One proton and eleven neutrons in the 0h11/2 shell with a delta force: bounds on the lowest T = 5 level

One proton and eleven neutrons occupy one j = 11/2 orbit, a finite basis of 24 states. In MeV,
H = −2 n₀ − 2.04 n₁ − 0.49 n₂ − 0.85 n₃ − 0.26 n₄ − 0.64 n₅ − 0.16 n₆ − 0.61 n₇ − 0.11 n₈ − 0.71 n₉ − 0.06 n₁₀ − 1.32 n₁₁,
where n_J counts the pairs of angular momentum J = 0, …, 11 (isospin 1 for even J, 0 for odd). The pair energies are those of an attractive contact force whose spin-triplet strength is 2 times its singlet strength, scaled and rounded. Bound E, the lowest of the eleven levels with isospin T = 5 and any total spin I.

Bounds are rounded outwards (lower ones down, upper ones up), and the certificate's collected terms down. Gaps and percentages come from the printed numbers.

⟨H⟩ depends only on the mean n_J ≥ 0, so minimizing it under any conditions that every state obeys bounds E from below. There are 12·11/2 = 66 pairs, so E ≥ 66·(−2.04) = −134.64. Written as a sum over pairs, T² fixes Y = n₀ + n₂ + n₄ + n₆ + n₈ + n₁₀ at T(T + 1)/2 + 3·12·10/8 = 60. These sum rules give −132.24, at n₀ = 60 and n₁ = 6.

The square of the rank-k multipole operator (k = 1, …, 11) can't be negative. Recoupled into pairs, it is G_k = 12 + 2 Σ R_k(J) n_J ≥ 0, with R_k(J) = −12(−1)^J{11/2 11/2 J; 11/2 11/2 k} (a 6j symbol). The isovector one (k ≥ 1) is G′_k = 36 + 2 (Σ_(J even) − 3 Σ_(J odd)) R_k(J) n_J ≥ 0. The SO(5) quasi-spin Casimir gives n₀ = [(12 − v)(18 − v)/4 + t(t + 1) − 30]/12 at seniority v and reduced isospin t. State counting allows (v, t) = (2, 1) and (2, 0), with n₀ = 1 and 5/6, so 5/6 ≤ n₀ ≤ 1.

Of these 24 inequalities the minimum violates 13. Each step imposes the violated one that raises the bound most. Only the closest runners-up are named, and bounds come from the unrounded minima.
1. G₁₁ = 12 − (1352078 n₀ − 1144066 n₁ + 817190 n₂ − 490314 n₃ + 245157 n₄ − 100947 n₅ + 33649 n₆ − 8855 n₇ + 1771 n₈ − 253 n₉ + 23 n₁₀ − n₁₁)/676039 is −97.8 there. Imposing G₁₁ ≥ 0 gives E ≥ −39.93, at n₀ ≈ 9.83, n₁ = 6 and n₆ ≈ 50.17. In its place, n₀ ≤ 1 would give −43.15, G′₁₁ (which was −114) would give −48.67 and G₅ (which was −115) would give −60.91.
2. Imposing n₀ ≤ 1 gives E ≥ −29.19, at n₀ = 1, n₁ = 6, n₄ ≈ 55.03 and n₆ ≈ 3.97. In its place, G′₁₁ (which was −17) would give −34.24, G₉ (which was −43) would give −34.63 and G′₉ (which was −32) would give −38.61.
3. G₁ = 12 − (286 n₀ + 278 n₁ + 262 n₂ + 238 n₃ + 206 n₄ + 166 n₅ + 118 n₆ + 62 n₇ − 2 n₈ − 74 n₉ − 154 n₁₀ − 242 n₁₁)/143 is −84.2 there. Imposing G₁ ≥ 0 gives E ≥ −25.57, at n₀ = 1, n₁ = 6, n₂ ≈ 16.64, n₈ ≈ 12.66 and n₁₀ ≈ 29.70. In its place, G′₁₁ (which was −17) would give −26.09.
4. G₃ = 12 − (6006 n₀ + 4998 n₁ + 3198 n₂ + 1006 n₃ − 1058 n₄ − 2450 n₅ − 2730 n₆ − 1722 n₇ + 294 n₈ + 2358 n₉ + 2574 n₁₀ − 2178 n₁₁)/3003 is −44.4 there. Imposing G₃ ≥ 0 gives E ≥ −21.77, at n₀ = 1, n₁ ≈ 2.07, n₂ ≈ 10.16, n₆ ≈ 24.50, n₁₀ ≈ 24.34 and n₁₁ ≈ 3.93. In its place, G′₁₁ (which was −17) would give −23.21.
5. G₅ = 12 − (14586 n₀ + 8466 n₁ − 102 n₂ − 5950 n₃ − 5695 n₄ − 307 n₅ + 4953 n₆ + 4269 n₇ − 2445 n₈ − 5625 n₉ + 4851 n₁₀ − 1089 n₁₁)/7293 is −24.5 there. Imposing G₅ ≥ 0 gives E ≥ −21.13, at n₀ = 1, n₁ ≈ 1.40, n₂ ≈ 9.63, n₆ ≈ 13.29, n₈ ≈ 23.82, n₁₀ ≈ 12.26 and n₁₁ ≈ 4.60. In its place, G₈ (which was −11) would give −21.56.
6. G₈ = 12 + (92378 n₀ − 646 n₁ − 47158 n₂ + 4522 n₃ + 36499 n₄ − 15485 n₅ − 25365 n₆ + 36411 n₇ − 22287 n₈ + 7681 n₉ − 1463 n₁₀ + 121 n₁₁)/46189 is −15.0 there. Imposing G₈ ≥ 0 gives E ≥ −21.09, at n₀ = 1, n₁ ≈ 1.40, n₂ ≈ 7.17, n₄ ≈ 8.50, n₆ ≈ 11.75, n₈ ≈ 13.18, n₁₀ ≈ 18.40 and n₁₁ ≈ 4.60. In its place, G′₂ (which was −4.4) would give −21.12.
7. G₁₀ = 12 + (58786 n₀ − 31654 n₁ − 3230 n₂ + 25194 n₃ − 28101 n₄ + 19551 n₅ − 9709 n₆ + 3535 n₇ − 931 n₈ + 169 n₉ − 19 n₁₀ + n₁₁)/29393 is −0.732 there. Imposing G₁₀ ≥ 0 gives E ≥ −20.80, at n₀ = 1, n₁ ≈ 1.10, n₂ ≈ 6.62, n₄ ≈ 9.59, n₆ ≈ 6.68, n₈ ≈ 22.18, n₁₀ ≈ 13.93 and n₁₁ ≈ 4.90.
8. G₆ = 12 + (4862 n₀ + 2006 n₁ − 1258 n₂ − 2210 n₃ − 425 n₄ + 1651 n₅ + 1203 n₆ − 1209 n₇ − 1335 n₈ + 1885 n₉ − 803 n₁₀ + 121 n₁₁)/2431 is −3.4 there. Imposing G₆ ≥ 0 gives E ≥ −20.74, at n₀ = 1, n₁ ≈ 1.119, n₂ ≈ 6.792, n₄ ≈ 8.714, n₆ ≈ 9.607, n₈ ≈ 16.855, n₁₀ ≈ 17.032 and n₁₁ ≈ 4.881. In its place, G₇ (which was −5.7) would give −20.74.
Now all 24 hold, and G₁ and G₅ are no longer tight. For a certificate, subtract the conditions with rounded multipliers, collect terms, and give all 66 pairs the lowest coefficient:
H ≥ H − 0.075749 G₁₁ − 3.3119 (1 − n₀) − 0.11323 G₃ − 0.25449 G₈ − 0.5459 G₁₀ − 0.018717 G₆ − 1.4554 (Y − 60)
≥ 71.9150 − 1.4038 n₀ − 1.4038 n₁ − 1.4038 n₂ − 1.3429 n₃ − 1.4038 n₄ − 1.0342 n₅ − 1.4038 n₆ − 0.9329 n₇ − 1.4038 n₈ − 0.6811 n₉ − 1.4038 n₁₀ − 1.4038 n₁₁
≥ 71.9150 − 66·1.4038 ≥ −20.74.
Leaving out one group at a time, the linear program falls to −23.11 without the odd-rank G_k, to −22.15 without seniority and to −21.12 without the even-rank G_k, and can spare the G′_k.

Trial states in this sector bound E from above. The best T = 5 vector in 12 determinants (20 ms), with n_J ≈ 1.00, 0.38, 4.56, 0.33, 7.89, 0.61, 11.74, 1.17, 15.56, 1.58, 19.25, 1.92, gives E ≤ −16.85. The best vector's excess of 3.89 MeV over −20.74 comes from the certificate's terms (multiplier times value in the unrounded state), led by 0.7227·1.58 for n₉ (29%), 0.5459·2.00 for G₁₀ (28%), 0.4709·1.17 for n₇ (14%), 0.25449·2.03 for G₈ (13%) and 0.3696·0.612 for n₅ (6%).

For O of the form a†a†a† (T1) or a†a†a (T2), the three-body terms of O†O + OO† ≥ 0 cancel, which leaves 61 matrix conditions on the n_J, of size ≤ 12. Step 8 violates 29, above all T2 at rank 13/2 and isospin 1/2. That one implies −8 n₀ + 54 n₁ − 24 n₂ + 91 n₃ − 17 n₄ + 72 n₅ − 8 n₆ + 45 n₇ + 2 n₈ + 7 n₉ + 18 n₁₀ − 56 n₁₁ ≥ 0, where step 8 has −269, and this cut alone gives −20.25. With all 61, a minimum (uncertified) has n_J ≈ 1.00, 0.77, 5.57, 0.42, 8.37, 0.73, 11.55, 0.78, 14.44, 0.92, 19.07, 2.36.
conditions | E ≥ | gap | time
sum rules | −132.24 | 5828% | <1 ms
linear program | −20.74 | 196% | 5 ms
+ T1 | −19.19 | 118% | 50 ms
+ T2 | −18.15 | 66% | 0.1 s
Gaps to the upper bound are shares of the 1.98 MeV spread of the pair energies. So −18.15 ≤ E ≤ −16.85 MeV, with the lower bound from the T2 row, whose own certificate isn't printed.

At fixed I, Σ J(J + 1) n_J is fixed too, and each spin gets its own two lower bounds and upper bound. Here are eight of them.
I | levels | linear program | + T1, T2 | E ≤
1 | 1 | −20.15 | −17.70 | −15.48
2 | 1 | −20.72 | −18.14 | −15.78
3 | 1 | −20.15 | −17.78 | −16.36
4 | 1 | −20.73 | −18.09 | −16.36
5 | 1 | −20.15 | −17.75 | −16.53
6 | 1 | −20.73 | −18.01 | −16.59
7 | 1 | −20.16 | −17.67 | −16.55
8 | 1 | −20.73 | −17.90 | −16.74
The lowest T = 5 level lies at or below −16.85. Run on all 11 possible spins, listed or not, the linear program excludes none. Adding T1 and T2 excludes no more. The least of all the spins' bounds, at I = 2, sharpens the result to E ≥ −18.14 MeV.